Glauber dynamics of the hard-core gas on the cubic lattice with a site on every edge

Every site of the cubic lattice with a site on every edge (each corner site has 6 neighbours; each edge site has 2 neighbours) has a particle (●) or none (○). A configuration's weight has a factor 0 per bond with both ends occupied, 1/8 per particle on corner sites and 2 per particle on edge sites. At rate 1 each site is redrawn given the rest. Bound the generator's least nonzero decay rate Δ, for all large periodic systems whose sides are multiples of 6 cells.

All bounds and ranges are rounded outwards (lower limits down, upper ones up). The percentage width comes from the printed bounds.

Dobrushin's bound. A one-site difference between two coupled copies heals at rate 1. It spreads to a neighbour no faster than its influence, the total variation by which it changes that neighbour's law. So Δ ≥ 1 − Σ influence. Throughout, outside neighbours are treated as independent, even if shared or adjacent, which only adds cases. A site's law, as one neighbour (the partner) changes, with one row for each value of its odds:
other neighbours | odds ●:○ without the partner | P(●) if the partner is ●, ○ | influence
corner site:
●●●●● | 0:1 | 0, 0 | 0
○○○○○ | 1:8 | 0, 1/9 | 1/9
edge site:
● | 0:1 | 0, 0 | 0
○ | 2:1 | 0, 2/3 | 2/3
Here weighting corner and edge sites 17:4 multiplies each term by the neighbour's weight over the site's, and 1 − max((24/17)·2/3, (17/2)·1/9) gives Δ ≥ 1/18.

Pairs. Minus the generator is a sum H of projectors hₓ = 1 − (conditional average over site x), which commute unless adjacent, so H² ≥ H + Σ{h,h′} over bonds. Also {h,h′} ≥ −c(th + h′/t) for any t > 0, with c the two sites' maximal correlation given the rest. The largest distinct values:
their odds without each other | joint weights | c²
1:8, 2:1 | [[0,1], [16,8]] | 16²/(1·24·16·9) = 2/27
So c ≤ 0.2722. Then weighting corner and edge sites 19:11 multiplies each term by the neighbour's weight over the site's, and 1 − max((66/19)·0.2722, (38/11)·0.2722) gives Δ ≥ 0.0544.

Clusters. A semidefinite program shares the products in H² among the bonds and the connected sets of k sites, so that each set's Σb{h,h′} + Σah is ≥ 0 for every boundary. Then Δ ≥ 1 − Σa, summed over the sets that contain a site.
k | shapes | boundary cases | Δ ≥ (each a constant) | Δ ≥ (each a depends on the neighbours) | unknowns in the latter | seconds
2 | 1 | 3 | 0.0571 | 0.0571 | 2 | 0.01
3 | 2 | 11 | 0.333 | 0.333 | 10 | 0.01
4 | 2 | 18 | 0.455 | 0.455 | 16 | 0.04
5 | 4 | 40 | 0.581 | 0.581 | 35 | 0.1
Without the positive products of non-neighbours, k = 5 gives 0.177.

Upper bound. Δ ≤ ⟨H²⟩/⟨H⟩ for any test function. Take Σεₓuₓ, with u = 1, 0 on ●, ○ and ε alternating in sign, of size 4:1 on corner and edge sites. With dₓ = hₓuₓ, the ratio is 1 + 2Σ_bonds Re(ε*ε′)⟨dd′⟩/Σ_sites |ε|²⟨d²⟩. Each average lies between its extremes over all boundary conditions of a surrounding patch:
patch | ⟨d²⟩ corner | ⟨d²⟩ edge | ⟨dd′⟩ | Δ ≤
8 sites (0.01 s) | 0.0001 to 0.0383 | 0.204 to 0.223 | 0 to 0.0238 | 1.00
10 sites (0.01 s) | 0.00015 to 0.00516 | 0.204 to 0.223 | 0 to 0.0238 | 1.00
14 sites (0.02 s) | 0.000152 to 0.000242 | 0.209 to 0.223 | 0.00009 to 0.00876 | 0.994
20 sites (0.3 s) | 0.000152 to 0.000242 | 0.22 to 0.223 | 0.000101 to 0.00015 | 0.993
Where the ranges allow a ratio of 1 or more, the bound comes from u on a single site, whose ratio is exactly 1. Per cell, the last is 1 + (−48·0.000101)/(16·0.000242 + 3·0.223). So 0.581 ≤ Δ ≤ 0.993, a width of 41% of the upper bound.